Ground state of a quantum tree with five Dirichlet ends

The wires are AB, BC, CD, CE, AO, AO, BO, EO, EO of length 1. On each, the Hamiltonian is −d²/dx². At an end marked O, ψ = 0. At the vertices A to E, ψ is continuous and its outgoing slopes add up to zero. Bound the lowest level λ₁.

Bounds are rounded outwards (lower ones down, upper ones up), and the tabulated energies are rounded up. Gaps come from the printed bounds.

The total length is 9, and cutting CD would isolate a part from O, so rearrangement onto an interval with one free end gives λ₁ ≥ π²/324 ≥ 0.0304.

The torsion function w solves −w″ = 1. Its vertex values, named after the vertices, obey Σ(own − neighbour's)/ℓ = Σℓ/2, summed over a vertex's wires, of lengths ℓ:

6A − 2B = 3
−2A + 6B − 2C = 3
−2B + 6C − 2D − 2E = 3
−2C + 2D = 1
−2C + 6E = 3

So (A, B, C, D, E) = (66, 105, 156, 187, 83)/62.

wire | ℓ | w, with x from the first end | maximum | ∫w | ∫w²
AB | 1 | 33/31 + 35x/31 − x²/2 | 1.694 at B | 1.46237 | 2.173
BC | 1 | 105/62 + 41x/31 − x²/2 | 78/31 at C | 2.18817 | 4.846
CD | 1 | 78/31 + x − x²/2 | 3.016 at D | 2.84946 | 8.142
CE | 1 | 78/31 − 21x/31 − x²/2 | 78/31 at C | 2.01075 | 4.160
AO | 1 | 33/31 − 35x/62 − x²/2 | 33/31 at A | 0.61559 | 0.475
AO | 1 | 33/31 − 35x/62 − x²/2 | 33/31 at A | 0.61559 | 0.475
BO | 1 | 105/62 − 37x/31 − x²/2 | 1.694 at B | 0.93011 | 1.105
EO | 1 | 83/62 − 26x/31 − x²/2 | 1.339 at E | 0.75269 | 0.717
EO | 1 | 83/62 − 26x/31 − x²/2 | 1.339 at E | 0.75269 | 0.717

For a positive function, the least value of −w″/w is a lower bound (Barta), so λ₁ ≥ 1/max w ≥ 0.3315. As a trial state, w gives λ₁ ≤ ∫w/∫w² ≈ 12.177/22.810, at most 0.5339.

A bound on λ₂ comes from the trace of the Green function. Between vertices it is the inverse R of the conductance matrix, and 31R has the lower triangle

A: 12
B: 5 15
C: 3 9 24
D: 3 9 24 55
E: 1 3 8 8 13

Setting ψ = 0 at all vertices lowers no level, and reduces Σ1/λₙ by T = Σℓ(Rᵤᵤ + Rᵤᵥ + Rᵥᵥ)/3 = (32 + 48 + 103 + 45 + 12 + 12 + 15 + 13 + 13)/93 = 293/93. It leaves the lowest levels π² and π². So 1/λ₁ ≤ T + 1/π², or λ₁ ≥ 0.3075, and 1/λ₂ ≤ T + 2/π² − 1/0.5339, or λ₂ ≥ 0.675.

With more digits, the energy of w is 12.1774/22.8100 ≈ 0.53386, and its variance is 9/22.8100 − 0.53386² ≈ 0.1096. Temple's bound is 0.53386 − 0.1096/(0.675 − 0.53386), which leaves nothing. Each further step solves −v″ = w and replaces w by v. The table gives its energy and variance, and Temple's bound both with λ₂ ≥ 0.675 and with λ₂ ≥ 1.62, which an exact count of levels proves.

step | upper | variance | lower, with 0.675 | with 1.62 | smaller gap/upper | time so far
1 | 0.5339 | 0.1096 | no bound | 0.4329 | 19% | <1 ms
2 | 0.4972 | 0.00351 | 0.4774 | 0.4940 | 0.64% | 1 ms
3 | 0.494763 | 0.000257 | 0.49333 | 0.49453 | 0.047% | 2 ms
4 | 0.4945701 | 2.15×10⁻⁵ | 0.494450 | 0.494550 | 0.0041% | 4 ms